A Delsarte–Yudin test of the harmonic frame {0, 1, 2, 4, 7, 8} modulo 12 as a ground state of −ln r on ℂP⁵

N = 12 pure states of a system with 6 levels act as classical particles. Unit vectors x and y have the distance r = √(1 − |⟨x,y⟩|²). The energy E sums −ln r over all 66 pairs, and E₀ is its minimum. The candidate is the states with amplitudes ω^(ja)/√6, where ω = exp(2πi/12), a runs over 0, 1, 2, 4, 7, 8, and j = 0, …, 11.

Bounds are rounded outwards (lower ones down, upper ones up). Unlike other decimals, differences from a bound (also as percentages) use its printed value.

Among the a, the differences 1, 2, …, 6 modulo 12 occur 3, 2, 2, 3, 3, 4 times. So |Σ ω^(ja)|² = 1, 7, 4, 3, 1, 4 for j = 1, …, 6, and dividing by 36 gives the squared overlaps.

With t = |⟨x,y⟩|², a pair has f(t) = −½ ln(1 − t). The zonal polynomials of ℂP⁵ are P₁ = (6t − 1)/5, P₂ = (28t² − 14t + 1)/15, P₃ = (120t³ − 108t² + 24t − 1)/35, … Decimals are calculated from unrounded values, and then rounded.
t | partners n | f | P₁ | P₂ | P₃
1/36 | 4 | 0.0140854 | −1/6 | 41/972 | −23/1944
1/12 | 2 | 0.0435057 | −1/10 | 1/540 | 23/2520
1/9 | 3 | 0.0588915 | −1/15 | −17/1215 | 121/8505
7/36 | 2 | 0.108112 | 1/30 | −43/972 | 181/13608
So E/N = ½ Σ n f = 0.26813. The candidate's structure factors S_k = 1 + Σ n P_k are S₁ = 0, S₂ = 422/405, S₃ = 983/945, so it's a 1-design. Any configuration's S_k are sums of squares, and for h = Σ c_k P_k,
2E/N = 12c₀ − h(1) + Σ n (f − h) + Σ_(k≥1) c_k S_k.
A bound needs h ≤ f and c₁, c₂, … ≥ 0.

Interpolating f at its own 1/36, 1/36, 1/12, 1/12, 1/9, 1/9, 7/36, 7/36 gives Newton coefficients 0.0140854, 0.514286, 0.275018, 0.198048, 0.165076, 0.147371, 0.149339, 0.156486, and h = 0.0999293 + 0.581705 P₁ + 0.310669 P₂ + 0.193663 P₃ + 0.10791 P₄ + 0.0456501 P₅ + 0.0124655 P₆ + 0.00162268 P₇. It proves E₀/N ≥ −0.0773, and misses the candidate by (c₂S₂ + c₃S₃ + c₄S₄ + c₅S₅ + c₆S₆ + c₇S₇)/2 ≈ 0.345.

With S₁ = 0 the 11 partners have the mean t = 1/11, so Jensen's inequality suggests a tangent there. At t = 1/11, f = 0.0476551 and f′ = 0.55, so the tangent is h = 0.0893218 + 0.458333 P₁. The slack f − h = (t − 1/11)² f⁽²⁾(ξ)/2 is nonnegative, like every derivative of f. Hence E₀/N ≥ (12c₀ − h(1))/2 ≈ (12 × 0.0893218 − 0.547655)/2, and
0.26210 ≤ E₀/N ≤ 0.26813.

These bounds differ by 0.00603, which is 2.1% of the 0.282 saved over random positions. Of the slack, 38.3% comes from t = 1/36, 0.3% from t = 1/12, 3.1% from t = 1/9 and 58.3% from t = 7/36. The candidate is not a ground state: numerical descent reaches a verified E/N ≤ 0.26211, which is below the candidate's E/N by 0.00602, or over 99% of the gap. So 0.26210 ≤ E₀/N ≤ 0.26211.